Three spin-½ fermions on a ring with a barrier

Three spin-½ fermions (ħ = m = 1) move in the continuum on a ring of circumference 8, with −4 ≤ x ≤ 4, in the potential v(x) = χ[−0.5, 0.5], where χ is 1 on its interval and 0 elsewhere. They have the softened dipolar repulsion w(r) = 2/(r² + 1)^(3/2) along the chord r = (8/π)|sin(πΔx/8)|. E is the lowest doublet without flux. What does a flux Φ of half a quantum do?

Bounds, including those on w and one-particle levels, are rounded outwards (lower ones down, upper ones up). Tabulated gaps come from the printed numbers.

The lowest one-particle levels are:
Φ | orbital | free wavenumber | energy to first order in v | certified at least
0 | 1 | 0 | 0 + 0.125 | 0.056
0 | 2, 3 | ±(1/4)π | 0.308 + 0.125 ± 0.113 | 0.319, 0.516
0 | 4, 5 | ±(1/2)π | 1.234 + 0.125 ± 0.080 | 1.273, 1.467
½ | 1, 2 | ±(1/8)π | 0.077 + 0.125 ± 0.122 | 0.079, 0.228
½ | 3, 4 | ±(3/8)π | 0.694 + 0.125 ± 0.098 | 0.717, 0.926
Dropping w gives E ≥ 2 × 0.056 + 0.319 = 0.431, and w ≥ w(8/π) ≥ 0.097 for each of three pairs raises that to 0.722.

A preliminary trial state gives E ≤ 1.49. Bazley's inequality w ≥ P[P(w + c)⁻¹P]⁻¹P − c holds for any projection P and shift c > 0. If P keeps the orbital products with energy under the cutoff 1.49 + 3c, all others stay at or above 1.49, and a finite matrix gives the bound. Projected singly, the pairs in the orbitals (1,1,2), even or odd under exchange, would trade means for harmonic means:
pair | number | ⟨w⟩ | 1/⟨1/(w + 0.2)⟩ − 0.2
(1,1) even | 1 | 0.625 | 0.327
(1,2) odd | 1.5 | 0.537 − 0.346 ≈ 0.191 | 0.154
(1,2) even | 0.5 | 0.537 + 0.346 ≈ 0.883 | 0.533
First order is about 0.431 + 0.625 + 1.5 × 0.191 + 0.5 × 0.883 ≈ 1.784. The cutoff 2.09 keeps 19 doublets and gives 1.433. The best trial state's main configurations in the first eight orbitals have these uncertified weights.
orbitals | energy | in that matrix's lowest state | in the best trial state
(1,1,2) | 2 × 0.056 + 0.319 = 0.431 | 0.8234 | 0.7746
(1,2,3) | 0.056 + 0.319 + 0.516 = 0.891 | 0.0815 | 0.0838
(2,3,3) | 0.319 + 2 × 0.516 = 1.351 | 0.0491 | 0.0656
(1,2,5) | 0.056 + 0.319 + 1.467 = 1.842 | 0.0157 | 0.0226
(1,3,4) | 0.056 + 0.516 + 1.273 = 1.845 | 0.0160 | 0.0217
(1,1,4) | 2 × 0.056 + 1.273 = 1.385 | 0.0133 | 0.0156
(2,3,5) | 0.319 + 0.516 + 1.467 = 2.302 | left out | 0.0039
all others | – | 0.0010 | 0.0122

Rayleigh–Ritz gives upper bounds, and gaps are relative to w's effect, 1.05.
c | cutoff | states | lower | upper | gap | time
0.2 | 2.09 | 19 | 1.433 | 1.525 | 8.8% | 70 ms
0.7 | 3.59 | 49 | 1.473 | 1.493 | 1.9% | 80 ms
2 | 7.49 | 152 | 1.4845 | 1.4863 | 0.17% | 0.11 s
5 | 16.49 | 522 | 1.485634 | 1.485686 | 0.0050% | 0.42 s
10 | 31.49 | 1408 | 1.485661 | 1.485675 | 0.0013% | 2.5 s
At the fixed cutoff 16.49, c = 0.25 gives 1.485439, c = 2.5 gives 1.485605, c = 5 gives 1.485634 and c = 5.5 gives only the omitted states' 16.49 − 3 × 5.5 = −0.01. Altogether 1.485661 ≤ E ≤ 1.485675. Even without w, the enclosures of the orbital energies would leave a gap of 6.2×10⁻⁶.

The same method encloses the other states.
state | bound without w | main orbitals and weight | lower | upper | minus E
lowest quartet at Φ = 0 | 0.891 | (1,2,3), 98% | 1.576804 | 1.576822 | [0.091129, 0.091161]
lowest doublet at Φ = ½ | 0.386 | (1,1,2), 77% | 1.437708 | 1.437724 | [−0.047967, −0.047937]
lowest quartet at Φ = ½ | 1.024 | (1,2,3), 98% | 1.703233 | 1.703247 | [0.217558, 0.217586]
The flux lowers the ground state by between 0.047937 and 0.047967. The ground state is a doublet at both fluxes.

Other repulsions give:
w | ground state at Φ = 0 | at Φ = ½ | shift
0.2/(r² + 1)^(3/2) | doublet [0.56425, 0.56427] | doublet [0.51929, 0.51932] | [−0.04498, −0.04493]
0.5/(r² + 1)^(3/2) | doublet [0.74778, 0.74782] | doublet [0.70297, 0.70302] | [−0.04485, −0.04476]
1/(r² + 1)^(3/2) | doublet [1.02274, 1.02280] | doublet [0.97749, 0.97756] | [−0.04531, −0.04518]
3/(r² + 1)^(3/2) | doublet [1.87452, 1.87457] | doublet [1.82406, 1.82412] | [−0.05051, −0.05040]